The first heavy-hole miniband of a Ge/SiGe superlattice with four layers in 13 nm

At zero in-plane momentum, a heavy hole's envelope u(z) has H = −(d/dz) p (d/dz) + V, with p = (38.1/m) meV nm² for a relative mass m. These model layers repeat without end:

layer | material | d (nm) | V (meV) | m
1 | Si0.3Ge0.7 | 1 | 210 | 0.22
2 | Ge | 4 | 0 | 0.2
3 | Si0.3Ge0.7 | 2 | 210 | 0.22
4 | Ge | 6 | 0 | 0.2

Enclose miniband 1 for all Bloch vectors, in meV.

All bounds are rounded outwards (lower ones down, upper ones up). Widths, gaps and percentages come from the printed bounds.

A free (Neumann) cut lets u jump, so it can only lower the levels. A hard (Dirichlet) one forces u = 0, and can only raise them. Neither leaves any dependence on the Bloch vector. Cutting all four interfaces leaves boxes with levels V + p(jπ/d)², from j = 0 if free and j = 1 if hard. Here p ≈ 173.2, 190.5, 173.2, 190.5 and pπ²/d² ≈ 1709, 118, 427, 52.2. Rounded outwards, the free levels start 0, 0 and the hard ones 53, 118.

Cutting through the middles of layers 1 and 3 leaves two wells.

between layers | lowest free levels ≥ | lowest hard levels ≤
1 and 3 | 37.0 | 66.9
3 and 1 | 22.3, 92.0 | 35.3, 140.8

Sorted, these put miniband 1 in [22.3, 35.3] and miniband 2 above 37.0, which proves a gap between them.

Each level is certified by a count. A layer's solution with end values u and w gives ⟨H − E⟩ = a(u² + w²) − 2buw, where q = √(|E − V|/p), a = pq cot qd and b = pq/sin qd (hyperbolic if E < V). Adding these forms gives an exact Schur complement, a cyclic matrix in which neighbouring interfaces couple by −b (the last by +b if u is antiperiodic). So the levels below E number Σ ⌊qd/π⌋, over layers with E > V, plus that matrix's negative pivots (Wittrick–Williams).

By Floquet theory the bottom of miniband 1 is the first periodic level. At E = 25.6, with p and q unrounded in the later columns:

layer | E − V | q | qd | a | b
1 | −184.4 | 1.0319 | 1.032 | 230.69 | 145.88
2 | 25.6 | 0.3666 | 1.466 | 7.32 | 70.22
3 | −184.4 | 1.0319 | 2.064 | 184.56 | 46.13
4 | 25.6 | 0.3666 | 2.199 | −50.78 | 86.34

From the interface before layer 1, the diagonal is 179.91, 238.01, 191.88, 133.78 and the corner entry −86.34. These rounded entries have pivots 180, 120, 151, 0.96, of the same signs as the exact ones, so the count is 0 + 0 = 0 and the bottom is above 25.6.

The top of miniband 1 is the first antiperiodic level. At E = 27.6:

layer | E − V | q | qd | a | b
1 | −182.4 | 1.0263 | 1.026 | 230.10 | 146.14
2 | 27.6 | 0.3806 | 1.523 | 3.50 | 72.60
3 | −182.4 | 1.0263 | 2.053 | 183.69 | 46.41
4 | 27.6 | 0.3806 | 2.284 | −62.70 | 95.86

From the interface before layer 1, the diagonal is 167.40, 233.60, 187.19, 120.99 and the corner entry 95.86. These rounded entries have pivots 167, 106, 137, −0.82, of the same signs as the exact ones, so the count is 0 + 1 = 1 and the top is below 27.6.

Bisecting on the same count gives the levels for each choice of cut:

cut at | bottom ≥ | top ≤ | excess over the last row's width | time
every interface | 0 | 53 | 2618% | –
every barrier | 22.3 | 35.3 | 567% | 0.2 s
middle of layer 1 only | 23.48 | 32.87 | 382% | 64 ms on average
middle of layer 2 only | 24.98 | 28.33 | 72% | –
middle of layer 3 only | 25.17 | 28.26 | 58% | –
middle of layer 4 only | 24.7 | 46.9 | 1038% | –
no cut | 25.63 | 27.58 | – | 53 ms

The free cut in layer 1 loses about 2.2 at the bottom. Adding γu² just after it and subtracting γu² just before it changes nothing in the uncut crystal, but makes the bound 24.91 at γ = −27, 25.63 at γ = −53 and 7.35 at γ = −110 meV nm. These γ are chosen from the uncut crystal's edge state, as about half, once and twice its p(du/dz)/u ≈ −53.3 there.

With no cut, the bottom is also at most 25.64 and the top at least 27.57, so the width lies in [1.93, 1.95]. Miniband 2 starts in [48.37, 48.38], so the gap above lies in [20.79, 20.81].